Squares of differential operators for a quartic dispersion

(a) On the line, with p = −i d/dx, let H = p⁴ + px²p + x⁴ − 2x². Enclose E₀, the infimum of ⟨H⟩.
(b) As in (a), with H = p⁴ + px²p + 2x⁴ − 2x².
(c) As in (a), with H = p⁴ + px²p + 3x⁴ − 2x².

Bounds are rounded outwards (lower ones down, upper ones up). Gaps and percentages come from the rounded numbers as printed.

(a) H is real, so take ψ real. Products are reduced by parts: ∫fψψ′ = −½∫f′ψ², ∫fψ′ψ″ = −½∫f′ψ′² and ∫fψψ″ = ∫(½f″ψ² − fψ′²).

The squares
  ‖ψ″ − (1/2)x²ψ + (4/5)ψ‖² = ⟨p⁴ + px²p − (8/5)p² + (1/4)x⁴ − (4/5)x² − 9/25⟩
  (3/4)‖x²ψ − (16/15)ψ‖² = ⟨(3/4)x⁴ − (8/5)x² + 64/75⟩
  (8/5)‖ψ′ + (1/2)xψ‖² = ⟨(8/5)p² + (2/5)x² − 4/5⟩
add up to ⟨H − 23/75⟩, so E₀ ≥ 23/75 > 0.306.

Mixing xψ′ into the squares does better:
  ‖ψ″ + x²ψ + (173/100)xψ′ + (63/100)ψ‖² = ⟨p⁴ + (9929/10000)px²p − (299/100)p² + x⁴ − (393/100)x² + 1307/1000⟩
  (71/10000)‖xψ′ + (101/71)ψ‖² = ⟨(71/10000)px²p + 303/71000⟩
  (299/100)‖ψ′ + (240/299)xψ‖² = ⟨(299/100)p² + (576/299)x² − 12/5⟩
  (107/29900)‖xψ‖² = ⟨(107/29900)x²⟩
These add up to ⟨H − 773/710⟩, so E₀ ≥ 773/710 > 1.088.

The state e^(−3x²/8) has ⟨p⁴⟩ = 27/64, ⟨px²p⟩ = 3/4, ⟨x⁴⟩ = 4/3 and ⟨x²⟩ = 2/3, so E₀ ≤ 27/64 + 3/4 + 4/3 − 4/3 = 75/64 < 1.172.

The state (1 + x²/8)e^(−x²/2) has ⟨p⁴⟩ = 179/388, ⟨px²p⟩ = 299/388, ⟨x⁴⟩ = 451/388 and ⟨x²⟩ = 367/582, so E₀ ≤ 179/388 + 299/388 + 451/388 − 367/291 = 1319/1164 < 1.134.

So 1.088 ≤ E₀ ≤ 1.134, a gap of 2.8% of the height above the least value of H's Weyl symbol (1.62). Numerically (uncertified) E₀ ≈ 1.1172. On the same scale the lower bounds 0.306 and 1.088 miss it by 50% and 1.8%, and the upper bounds 1.172 and 1.134 by 3.4% and 1.0%.

(b) The squares
  ‖ψ″ − (1/2)x²ψ + (4/5)ψ‖² = ⟨p⁴ + px²p − (8/5)p² + (1/4)x⁴ − (4/5)x² − 9/25⟩
  (7/4)‖x²ψ − (4/7)ψ‖² = ⟨(7/4)x⁴ − 2x² + 4/7⟩
  (8/5)‖ψ′ + (11/16)xψ‖² = ⟨(8/5)p² + (121/160)x² − 11/10⟩
  (7/160)‖xψ‖² = ⟨(7/160)x²⟩
add up to ⟨H − 311/350⟩, so E₀ ≥ 311/350 > 0.888.

Mixing xψ′ into the squares does better:
  ‖ψ″ + (141/100)x²ψ + (39/20)xψ′ + (83/100)ψ‖² = ⟨p⁴ + (393/400)px²p − (361/100)p² + (19881/10000)x⁴ − (59079/10000)x² + 2363/1250⟩
  (119/10000)‖x²ψ + (15/17)xψ′ − (103/119)ψ‖² = ⟨(63/6800)px²p + (119/10000)x⁴ − (521/10000)x² + 1339/74375⟩
  (7/850)‖xψ′ + (9/7)ψ‖² = ⟨(7/850)px²p + 9/2975⟩
  (361/100)‖ψ′ + (378/361)xψ‖² = ⟨(361/100)p² + (35721/9025)x² − 189/50⟩
  (18/9025)‖xψ‖² = ⟨(18/9025)x²⟩
These add up to ⟨H − 327/175⟩, so E₀ ≥ 327/175 > 1.868.

The state e^(−x²/2) has ⟨p⁴⟩ = 3/4, ⟨px²p⟩ = 3/4, ⟨x⁴⟩ = 3/4 and ⟨x²⟩ = 1/2, so E₀ ≤ 3/4 + 3/4 + 3/2 − 1 = 2.

The state (1 + x²/4)e^(−3x²/4) has ⟨p⁴⟩ = 273/304, ⟨px²p⟩ = 179/228, ⟨x⁴⟩ = 299/513 and ⟨x²⟩ = 77/171, so E₀ ≤ 273/304 + 179/228 + 598/513 − 154/171 = 15991/8208 < 1.949.

So 1.868 ≤ E₀ ≤ 1.949, a gap of 4.2% of the height above the least value of H's Weyl symbol (1.92). Numerically (uncertified) E₀ ≈ 1.9221. On the same scale the lower bounds 0.888 and 1.868 miss it by 54% and 2.8%, and the upper bounds 2.000 and 1.949 by 4.1% and 1.4%.

(c) The squares
  ‖ψ″ − (1/2)x²ψ + ψ‖² = ⟨p⁴ + px²p − 2p² + (1/4)x⁴ − x²⟩
  (11/4)‖x²ψ − (6/11)ψ‖² = ⟨(11/4)x⁴ − 3x² + 9/11⟩
  2‖ψ′ + xψ‖² = ⟨2p² + 2x² − 2⟩
add up to ⟨H − 13/11⟩, so E₀ ≥ 13/11 > 1.181.

Mixing xψ′ into the squares does better:
  ‖ψ″ + (173/100)x²ψ + (211/100)xψ′ + (47/50)ψ‖² = ⟨p⁴ + (9921/10000)px²p − (399/100)p² + (29929/10000)x⁴ − (15397/2000)x² + 11801/5000⟩
  (71/10000)‖x²ψ − (3/71)xψ′ − (162/71)ψ‖² = ⟨(9/710000)px²p + (71/10000)x⁴ − (63/2000)x² + 12879/355000⟩
  (14/1775)‖xψ′ − (29/56)ψ‖² = ⟨(14/1775)px²p + 493/79520⟩
  (399/100)‖ψ′ + (478/399)xψ‖² = ⟨(399/100)p² + (57121/9975)x² − 239/50⟩
  (143/39900)‖xψ‖² = ⟨(143/39900)x²⟩
These add up to ⟨H − 13313/5600⟩, so E₀ ≥ 13313/5600 > 2.377.

The state e^(−2x²/3) has ⟨p⁴⟩ = 4/3, ⟨px²p⟩ = 3/4, ⟨x⁴⟩ = 27/64 and ⟨x²⟩ = 3/8, so E₀ ≤ 4/3 + 3/4 + 81/64 − 3/4 = 499/192 < 2.599.

The state (1 + x²/3)e^(−5x²/6) has ⟨p⁴⟩ = 1475/1476, ⟨px²p⟩ = 131/164, ⟨x⁴⟩ = 423/820 and ⟨x²⟩ = 35/82, so E₀ ≤ 1475/1476 + 131/164 + 1269/820 − 35/41 = 18391/7380 < 2.493.

So 2.377 ≤ E₀ ≤ 2.493, a gap of 5.0% of the height above the least value of H's Weyl symbol (2.30). Numerically (uncertified) E₀ ≈ 2.4695. On the same scale the lower bounds 1.181 and 2.377 miss it by 56% and 4.0%, and the upper bounds 2.599 and 2.493 by 5.6% and 1.0%.